Stability against breakup of a biexciton with hole masses 2 and 1 and electron masses 5 and 2 in a plane

Four point charges move in a continuous plane, with H = Σ pᵢ²/2mᵢ + Σᵢ<ⱼ qᵢqⱼ/rᵢⱼ and ħ = 1. Particles 1 to 4 have charges −1, +1, −1, +1 and masses 5, 2, 2, 1. E is the bottom of the spectrum, at zero total momentum. Labels such as 12 name groups of particles. Is there a bound state, and by how much?

All bounds are rounded outwards (lower ones down, upper ones up), with T and the required −V rounded up. Percentages come from the printed numbers and, except the first trial function's, are rounded down.

By the HVZ theorem the continuum starts at the lowest breakup into two fragments. A trial energy proves binding only against lower bounds on those. A fragment with no attraction counts as 0, and a pair with attraction −g/r and ν = 1/mᵢ + 1/mⱼ has −2g²/ν. Triples are bounded below by a verified local energy (Barta) or by their pairs. Upper bounds come from Gaussians or from their own breakups. Rounded outwards:
12: g = 1, ν = 0.7, energy [−2.8572, −2.8571]
14: g = 1, ν = 1.2, energy [−1.6667, −1.6666]
23: g = 1, ν = 1, energy −2
34: g = 1, ν = 1.5, energy [−1.3334, −1.3333]
123: [−2.9244, −2.9089], at least 1.8% below its pair 12
124: [−2.8732, −2.8616], at least 0.15% below its pair 12
134: [−1.7806, −1.7654], at least 5.9% below its pair 14
234: [−2.0249, −2.0160], at least 0.80% below its pair 23

The breakups are:
fragments | their charges | energy
12 + 34 | 0, 0 | [−4.1906, −4.1904]
14 + 23 | 0, 0 | [−3.6667, −3.6666]
123 + 4 | −1, +1 | [−2.9244, −2.9089]
124 + 3 | +1, −1 | [−2.8732, −2.8616]
234 + 1 | +1, −1 | [−2.0249, −2.0160]
134 + 2 | −1, +1 | [−1.7806, −1.7654]
13 + 24 | −2, +2 | 0
The lowest is 12 + 34.

A first trial function is exp(−Σ aᵢⱼrᵢⱼ²), with a₁₂ = 3.2, a₁₄ = 0.0073, a₂₃ = 0.011, a₃₄ = 0.69 and the rest zero. Its kinetic energy is Σaν ≈ (3.2 × 0.7 + 0.0073 × 1.2 + 0.011 × 1 + 0.69 × 1.5) ≈ 3.29. Each ⟨1/r⟩ is √(2π/Ω), where Ω is the pair's resistance in a network of conductances aᵢⱼ: Ω₁₂ = 0.3121, Ω₁₃ = 54.99, Ω₁₄ = 55.28, Ω₂₃ = 54.92, Ω₂₄ = 55.22, Ω₃₄ = 1.440. The potential energy is −4.487 + 0.3380 − 0.3371 − 0.3382 + 0.3373 − 2.089 ≈ −6.58. The total, about −3.29, is 21% short of −4.1906.

Sums of such Gaussians, with every aᵢⱼ locally optimized as a random search adds terms, under a growing cap on their widths, give in ball arithmetic the upper bounds U. Margins are relative, and rounded down.
Gaussians | U | margin below −4.1906 | seconds
1 | −3.28 | −21.8% | 0.05
3 | −3.96 | −5.51% | 0.2
8 | −4.14 | −1.21% | 0.4
20 | −4.3373 | 3.50% | 0.9
60 | −4.3872 | 4.69% | 1.9
200 | −4.3935 | 4.84% | 7.4
With one Gaussian, this search didn't improve on the function above.

U first passes −4.1906 with 20 Gaussians. The system is bound, by at least 0.202. A separate splitting of H into triples gives E ≥ −5.207, so the binding energy is at most 1.02.

In the last trial state (⟨1/r⟩ is rounded so as to raise the energy, and ⟨r⟩ is uncertified):
pairs | qᵢqⱼ | ⟨1/r⟩ | ⟨r⟩ | ⟨r⟩ of the pair alone
12 | −1 | 4.8957 | 0.439 | 0.350
13 | +1 | 1.6259 | 0.960 | –
14 | −1 | 2.1611 | 0.955 | 0.600
23 | −1 | 2.4347 | 0.883 | 0.500
24 | +1 | 1.5485 | 1.06 | –
34 | −1 | 2.4697 | 0.787 | 0.750
Its potential energy is thus V ≤ −8.7868, and its kinetic energy is found to be T ≤ 3.6749/m₁ + 3.6578/m₂ + 1.4280/m₃ + 1.1157/m₄. For other masses the same state, best dilated, gives E ≤ −V²/(4T). That proves binding if it's below each breakup whose fragments don't have opposite charges, since a 1/r tail binds any that do. For example:
change | T | E ≤ | those breakups ≥ | verdict
m₁ × 0.8 | 4.5774 | −4.216 | −4.000 (12 + 34) | bound
m₁ × 1.25 | 4.2466 | −4.545 | −4.364 (12 + 34) | bound
m₂ × 0.8 | 4.8509 | −3.979 | −3.758 (12 + 34) | bound
m₂ × 1.25 | 4.0278 | −4.792 | −4.667 (12 + 34) | bound
m₃ × 0.8 | 4.5721 | −4.221 | −4.088 (12 + 34) | bound
m₃ × 1.25 | 4.2508 | −4.540 | −4.286 (12 + 34) | bound
m₄ × 0.8 | 4.6726 | −4.130 | −4.000 (12 + 34) | bound
m₄ × 1.25 | 4.1705 | −4.628 | −4.396 (12 + 34) | bound
At the original masses it's enough that −V ≥ 8.5818 > √(4 × 4.3936 × 4.1906). The repulsions add up to at most 3.175 and can only raise thresholds, so they could all be 6.4% stronger.